Two-electron density-matrix bounds for chlorine nitrate (NClO₃), (10e, 9o)

The model geometry is planar Cs, with these bond lengths in Å: Cl–O1 1.69; N–O1 1.44; N–O2 1.17; N–O3 1.17. Angles: O2–N–O1 110°, O3–N–O1 116°, Cl–O1–N 116°. Dihedral: O2–N–O1–Cl 180°. H is the Coulomb Hamiltonian of 10 electrons in the 9 natural orbitals of a ¹A′ CASSCF/cc-pVDZ solution, with 19 inner orbitals (16 a′, 3 a″) kept full. This finite model is defined by its integrals in double precision, and its lower bounds say nothing about the continuum.

Orbitals (Cs labels; main atomic weights):
1 (a″): π(N–O2, N–O3); N 2p 52%, O2 2p 36%
2 (a′): σ(N–O3); O3 2p 52%, N 2p 23%
3 (a′): σ(N–O1); O1 2p 55%, N 2p 30%
4 (a′): σ(Cl–O1); O1 2p 57%, Cl 3p 39%
5 (a″): nonbonding π; O3 2p 60%, O2 2p 36%
6 (a″): π*(N–O2, N–O3); N 2p 44%, O3 2p 27%
7 (a′): σ*(Cl–O1); Cl 3p 42%, O1 2p 26%
8 (a′): σ*(N–O1); O1 2p 40%, N 2p 18%, N 2s 18%
9 (a′): σ*(N–O3); N 2p 35%, O3 2p 30%

The determinant Φ with occupations |222220000⟩ lies at −738.2968 hartree. E is H's lowest singlet eigenvalue, in millihartree (mEh) from there, and −E will be called the correlation energy. How closely does each positivity condition bound E, and what does it forbid?

Energy bounds are rounded outwards (lower ones down, upper ones up). The gaps and percentages that follow come from the printed numbers, and are rounded down where marked ≥.

⟨H⟩ is linear in the one- and two-electron density matrices (the moments), so its minimum under conditions that every state obeys is a lower bound, here certified in interval arithmetic. The minimizing moments are called the optimum. With annihilators a, occupations n = a†a and their total N, ⟨B†B⟩ ≥ 0 for any linear combination B of monomials aa (D), a†a† (Q) or a†a (G). For aaa (T1) or a†aa (T2), the three-electron terms cancel in ⟨B†B + BB†⟩ ≥ 0. The moments are spin-invariant, and obey the sum rules ⟨X(N − 10)⟩ = ⟨XS_z⟩ = 0 for X = 1 or a†a. So the 10 electrons form 15 singlet and 30 triplet pairs, and the 8 holes 10 and 18. The 918 distinct moments fill blocks of these sizes.
operators | A′ | A″
D, Q, spin 0 | 27 | 18
D, Q, spin 1 | 18 | 18
G, spin 0 | 45 | 36
G, spin 1 | 45 | 36
T1, spin 1/2 | 124 | 116
T1, spin 3/2 | 38 | 46
T2, spin 1/2 | 378 | 351
T2, spin 3/2 | 162 | 162

H couples Φ by V = 170 mEh to a function with occupations |222202000⟩ that lies Δ = 791 above it, so those two alone reach about Δ/2 − √(V² + Δ²/4) = −35. Full CI (2,688 ¹A′ functions) gives a state Ψ with the leading weights |222220000⟩ 0.902, |222202000⟩ 0.028, |222020200⟩ 0.015, |220220020⟩ 0.0079, |022222000⟩ 0.0056, |222020110⟩ 0.0045 and occupations 1.981, 1.978, 1.956, 1.949, 1.932, 0.087, 0.053, 0.043, 0.021. Ψ proves E ≤ −164.785 and is numerically exact, so a lower bound's gap to that is its own slack. Among cheaper upper bounds, CISD (123 functions) gives −152.7, CISDT (545 functions) gives −154.8 and CISDTQ (1,401 functions) gives −164.40.

In the ladder, Pauli caps each spin orbital at one electron. An eigenvalue is the least value of a condition's mean square over B with coefficients of norm 1, and the last column has those below −10⁻⁵ of the next two conditions, at each optimum.
conditions | E ≥ | gap | gap over −E | seconds | eigenvalues
D | −8250 | 8085.215 | 4907% | 0.5 | Q −4.0, G −20
D+Pauli | −5726 | 5561.215 | 3375% | 0.5 | Q −1.0, G −7.8
DQ | −1104 | 939.215 | 570% | 0.5 | G −2.5, T1 −0.49
DG | −195.6 | 30.815 | 19% | 0.8 | Q −0.059, T1 −0.054
DQG | −177.69 | 12.905 | 7.8% | 0.9 | T1 −0.0087, T2 −0.014
DQG+T1 | −169.86 | 5.075 | 3.1% | 2.7 | T2 −0.0046
DQG+T2 | −165.453 | 0.668 | 0.41% | 19 | –
DQG+T1+T2 | −165.452 | 0.667 | 0.40% | 17 | –

D alone lets orbital 2 [σ(N–O3)] hold 4.64 electrons, and Pauli closes 31% of the D gap.

The D+Pauli optimum violates Q, for example on orbital 2 [σ(N–O3)]. For B = a†₂↑a†₂↓, B†B = (1−n₂↑)(1−n₂↓) = 1 − n₂↑ − n₂↓ + n₂↑n₂↓ has the mean 0.004 in Ψ, but −0.905 in that optimum. In all, Q closes 83% of the D+Pauli gap. Imposing this inequality alone gives E ≥ −5584, or 3.1% of the gain from Q.

The DQ optimum violates G, for example on orbitals 2 [σ(N–O3)], 4 [σ(Cl–O1)] and 9 [σ*(N–O3)]. Take B₁ = a†₂↑a₄↓ and B₂ = a†₉↑a₄↓.
rounded mean of | Ψ | DQ
B₁†B₁ = (1−n₂↑)n₄↓ = n₄↓ − n₂↑n₄↓ | 0.010 | 0.125
B₂†B₂ = n₄↓(1−n₉↑) = n₄↓ − n₄↓n₉↑ | 0.964 | 0.030
B₁†B₂ = −n₄↓a†₉↑a₂↑ | 0.000 | −0.292
In the last column the cross term's size exceeds the Cauchy–Schwarz limit √(0.125×0.030) = 0.061. For B = B₁ + B₂, ⟨B†B⟩ = 0.125 + 0.030 − 2×0.292 = −0.429, against 0.974 in Ψ. In all, G closes 99% of the DQ gap. Imposing this 2×2 block alone gives E ≥ −1102, or 0.2% of the gain from G. All of G on these 3 orbitals gives E ≥ −1094, or 1.1% of that gain.

The DG optimum violates Q, for example on orbitals 1 [π(N–O2, N–O3)], 5 [nonbonding π] and 6 [π*(N–O2, N–O3)]. Take B₁ = a†₆↑a†₆↓, B₂ = a†₅↑a†₅↓ and B₃ = a†₁↑a†₁↓.
rounded mean of | Ψ | DG
B₁†B₁ = (1−n₆↑)(1−n₆↓) = 1 − n₆↑ − n₆↓ + n₆↑n₆↓ | 0.950 | 0.928
B₂†B₂ = (1−n₅↑)(1−n₅↓) = 1 − n₅↑ − n₅↓ + n₅↑n₅↓ | 0.030 | 0.028
B₃†B₃ = (1−n₁↑)(1−n₁↓) = 1 − n₁↑ − n₁↓ + n₁↑n₁↓ | 0.006 | 0.014
B₁†B₂ = a₆↓a₆↑a†₅↑a†₅↓ = a†₅↑a†₅↓a₆↓a₆↑ | −0.167 | −0.195
B₁†B₃ = a₆↓a₆↑a†₁↑a†₁↓ = a†₁↑a†₁↓a₆↓a₆↑ | −0.075 | −0.134
B₂†B₃ = a₅↓a₅↑a†₁↑a†₁↓ = a†₁↑a†₁↓a₅↓a₅↑ | 0.013 | −0.007
For B = B₁ + 2B₂ + 2B₃, the last column gives ⟨B†B⟩ = 0.928 + 4×0.028 + 4×0.014 − 4×0.195 − 4×0.134 − 8×0.007 = −0.276, against 0.230 in Ψ. In all, Q closes 58% of the DG gap. Imposing this 3×3 block alone gives E ≥ −190.6, or 28% of the gain from Q. All of Q on these 3 orbitals gives E ≥ −186.2, or 52% of that gain.

The DQG optimum violates T1, for example on orbitals 4 [σ(Cl–O1)], 5 [nonbonding π], 7 [σ*(Cl–O1)] and 8 [σ*(N–O1)]. Take B₁ = a₈↑a₅↑a₄↑ and B₂ = a₇↑a₅↑a₄↑ (braces are anticommutators).
rounded mean of | Ψ | DQG
{B₁†, B₁} = n₄↑n₅↑n₈↑ + (1−n₄↑)(1−n₅↑)(1−n₈↑) = 1 − n₄↑ − n₅↑ − n₈↑ + n₄↑n₅↑ + n₄↑n₈↑ + n₅↑n₈↑ | 0.0161 | 0.0173
{B₂†, B₂} = n₄↑n₅↑n₇↑ + (1−n₄↑)(1−n₅↑)(1−n₇↑) | 0.0046 | 0.0012
{B₁†, B₂} = [n₄↑n₅↑ − (1−n₄↑)(1−n₅↑)]a†₈↑a₇↑ = −(1 − n₄↑ − n₅↑)a†₈↑a₇↑ | −0.0080 | −0.0099
In the last column the cross term's size exceeds the Cauchy–Schwarz limit √(0.0173×0.0012) = 0.0046. For B = B₁ + 2B₂, ⟨B†B + BB†⟩ = 0.0173 + 4×0.0012 − 4×0.0099 = −0.0175, against 0.0025 in Ψ. In all, T1 closes 61% of the DQG gap. Imposing this 2×2 block alone gives E ≥ −177.53, or 2.0% of the gain from T1. All of T1 on these 4 orbitals gives E ≥ −177.48, or 2.7% of that gain.

The DQG optimum violates T2, for example on orbitals 4 [σ(Cl–O1)], 6 [π*(N–O2, N–O3)], 7 [σ*(Cl–O1)] and 8 [σ*(N–O1)]. Take B₁ = a†₆↓a₈↑a₄↑ and B₂ = a†₆↓a₇↑a₄↑.
rounded mean of | Ψ | DQG
{B₁†, B₁} = n₄↑(1−n₆↓)n₈↑ + (1−n₄↑)n₆↓(1−n₈↑) = n₆↓ − n₄↑n₆↓ + n₄↑n₈↑ − n₆↓n₈↑ | 0.0153 | 0.0160
{B₂†, B₂} = n₄↑(1−n₆↓)n₇↑ + (1−n₄↑)n₆↓(1−n₇↑) | 0.0043 | −0.0009
{B₁†, B₂} = [n₄↑(1−n₆↓) − (1−n₄↑)n₆↓]a†₈↑a₇↑ = (n₄↑ − n₆↓)a†₈↑a₇↑ | −0.0075 | −0.0092
The last column's −0.0009 for B₂ is already impossible, and the cross term makes it worse. For B = B₁ + 2B₂, ⟨B†B + BB†⟩ = 0.0160 − 4×0.0009 − 4×0.0092 = −0.0244, against 0.0025 in Ψ. In all, T2 closes 95% of the DQG gap. Imposing this 2×2 block alone gives E ≥ −177.44, or 2.0% of the gain from T2. All of T2 on these 4 orbitals gives E ≥ −177.42, or 2.2% of that gain.

T2 closes 87% of the DQG+T1 gap. Its eigenvalue −0.0046 at that optimum belongs to B = 0.45 n₇↑a₄↑ − 0.43 n₄↓a₄↑ + 0.35 n₇↓a₄↑ + 0.21 a†₇↑a₈↑a₄↑ + 0.19 a†₈↑a₇↑a₃↑ + …

The optima's moments, here and above, are uncertified. In this selection, n with no arrow counts both spins, and S is an orbital's spin.
rounded mean of | Ψ | DQG+T1+T2 | DQG+T1 | DQG | DQ
n₁ | 1.981 | 1.980 | 1.979 | 1.974 | 1.668
n₂ | 1.978 | 1.978 | 1.977 | 1.975 | 1.349
n₃ | 1.956 | 1.955 | 1.953 | 1.952 | 1.139
n₄ | 1.949 | 1.949 | 1.946 | 1.945 | 1.011
n₅ | 1.932 | 1.931 | 1.928 | 1.923 | 1.586
n₆ | 0.087 | 0.088 | 0.091 | 0.096 | 0.688
n₇ | 0.053 | 0.053 | 0.057 | 0.060 | 0.974
n₈ | 0.043 | 0.043 | 0.046 | 0.050 | 0.928
n₉ | 0.021 | 0.022 | 0.023 | 0.025 | 0.659
a†₆↑a†₆↓a₅↓a₅↑ | −0.167 | −0.167 | −0.170 | −0.173 | −0.192
a†₇↑a†₇↓a₄↓a₄↑ | −0.127 | −0.127 | −0.129 | −0.133 | 0.004
a†₈↑a†₈↓a₃↓a₃↑ | −0.092 | −0.092 | −0.092 | −0.098 | −0.023
S₇·S₈ | −0.008 | −0.008 | −0.009 | −0.008 | −0.097
S₅·S₆ | −0.005 | −0.005 | −0.005 | −0.005 | −0.010

So −165.452 ≤ E ≤ −164.785. CISD provably holds at least 152.7/177.69 ≥ 85.9% of the correlation energy by DQG, and 152.7/165.452 ≥ 92.2% by DQG+T1+T2.